Diffusion coefficient of a two-lane exclusion process

Each site of an infinite chain is a rung, with no particle (0), one in the upper (U) or lower (L) lane, or both (2). Strings of adjacent sites change at these rates:
U0 ⇌ 0U: 4 both ways
UL ⇌ 02: 2 both ways
20 ⇌ LU: 2 both ways
2L ⇌ L2: 1 both ways
L0 ⇌ 0L: 1 both ways
LU ⇌ 02: 1/2 both ways
20 ⇌ UL: 1/2 both ways
2U ⇌ U2: 1/4 both ways
U ⇌ L: 1/2 forward, 1/6 back
In equilibrium the sites are independent, and 0, U, L, 2 have probabilities 3/8, 1/8, 3/8, 1/8. Particles are conserved, so there is no gap: if nothing else is conserved, hydrodynamics predicts that a wave of small wave number k relaxes at the rate Dk². Bound the Green–Kubo coefficient D.

Bounds are rounded outwards (lower ones down, upper ones up). Percentages come from the printed bounds, and the one after “at least” is rounded down.

The density is 3/4, and the particle number's variance per site is χ = 7/16. By the Varadhan–Spohn formula, Dχ is the infimum of ΣPc(d + δG)². The sum is over the forward moves, of probability P, rate c and particle displacement d, and δG is the change in any weighted count G of local patterns. G = 0 gives Dχ ≤ (3/64)(4) + (3/64)(2) + (3/64)(2) + (3/64) + (9/64) + (3/64)(1/2) + (3/64)(1/2) + (1/64)(1/4) = 157/256, so D ≤ 157/112.

Upper bounds. Let N count a pattern, with * for any site. Scaling one count optimally removes b²/A, where b = ΣPc·d·δG and A = ΣPc·δG². For G = N(2U) − N(U2), the flux Pc splits by (d, δG), apart from (0, 0), as (0, −1): 7/1024, (0, 1): 7/1024, (1, −2): 21/4096, (1, −1): 129/2048, (1, 0): 257/512, (1, 1): 87/2048, (1, 2): 3/4096. The distinct gains from a pattern of up to 2 sites that contains no 0, alone or less its mirror image:
G | b | A | D ≤
N(UL) | 45/2048 | 1259/4096 | 1.399
N(U2) | 15/1024 | 545/8192 | 1.395
N(L2) | −27/2048 | 455/4096 | 1.399
N(LU) − N(UL) | −45/1024 | 3445/8192 | 1.392
N(2U) − N(U2) | −15/512 | 73/512 | 1.389
N(2L) − N(L2) | 27/1024 | 1969/8192 | 1.396
Together, N(2U) − N(U2), N(LU) − N(UL) and N(2L) − N(L2) have A = [[1168,−394,−406], [−394,3445,733], [−406,733,1969]]/8192 and b = (−15/512, −45/1024, 27/1024). The weights −A⁻¹b = (0.215, 0.155, −0.123) remove b·A⁻¹b, and give D ≤ 1.365.

Lower bounds. Take other reversible rates a, of either sign, on the same moves, such that forward minus backward rates in a window equal h(window less its last site) − h(window less its first). Then ΣPa·δG = 0 for every G, and Cauchy–Schwarz gives Dχ ≥ (ΣPad)²/Σ(Pa²/c).
With each rule padded to 2 sites (an odd extra site goes on the right), take a = 9 for U0→0U, 7 for UL→02, 7 for 20→LU, 5 for 2L→L2, 4 for L0→0L, 2 for LU→02, 2 for 20→UL, and otherwise 0. Then h = 9[U] + 4[L] + 9[2], where brackets test a pattern. So Dχ ≥ (33/16)²/(1899/256), and D ≥ 1.310.

Optimizing over all patterns, or all such rates, within a window:
sites | independent choices of a | D ≥ | D ≤ | seconds
2 | 4 | 1.311 | 1.365 | <0.01
3 | 10 | 1.332 | 1.355 | 0.07
4 | 51 | 1.337 | 1.3514 | 1
5 | 192 | 1.3426 | – | 3

So 1.3426 ≤ D ≤ 1.3514, a width of 0.65% of the upper bound. The uncorrelated estimate G = 0 is too high by at least 3.7%. With the same rates at other densities (a on 4 sites, G on 3):
density | bound from G = 0 | D ≥ | D ≤
19/140 | 1.697 | 1.668 | 1.680
7/20 | 1.604 | 1.549 | 1.568
5/4 | 1.134 | 1.088 | 1.098
33/20 | 0.9443 | 0.9222 | 0.9262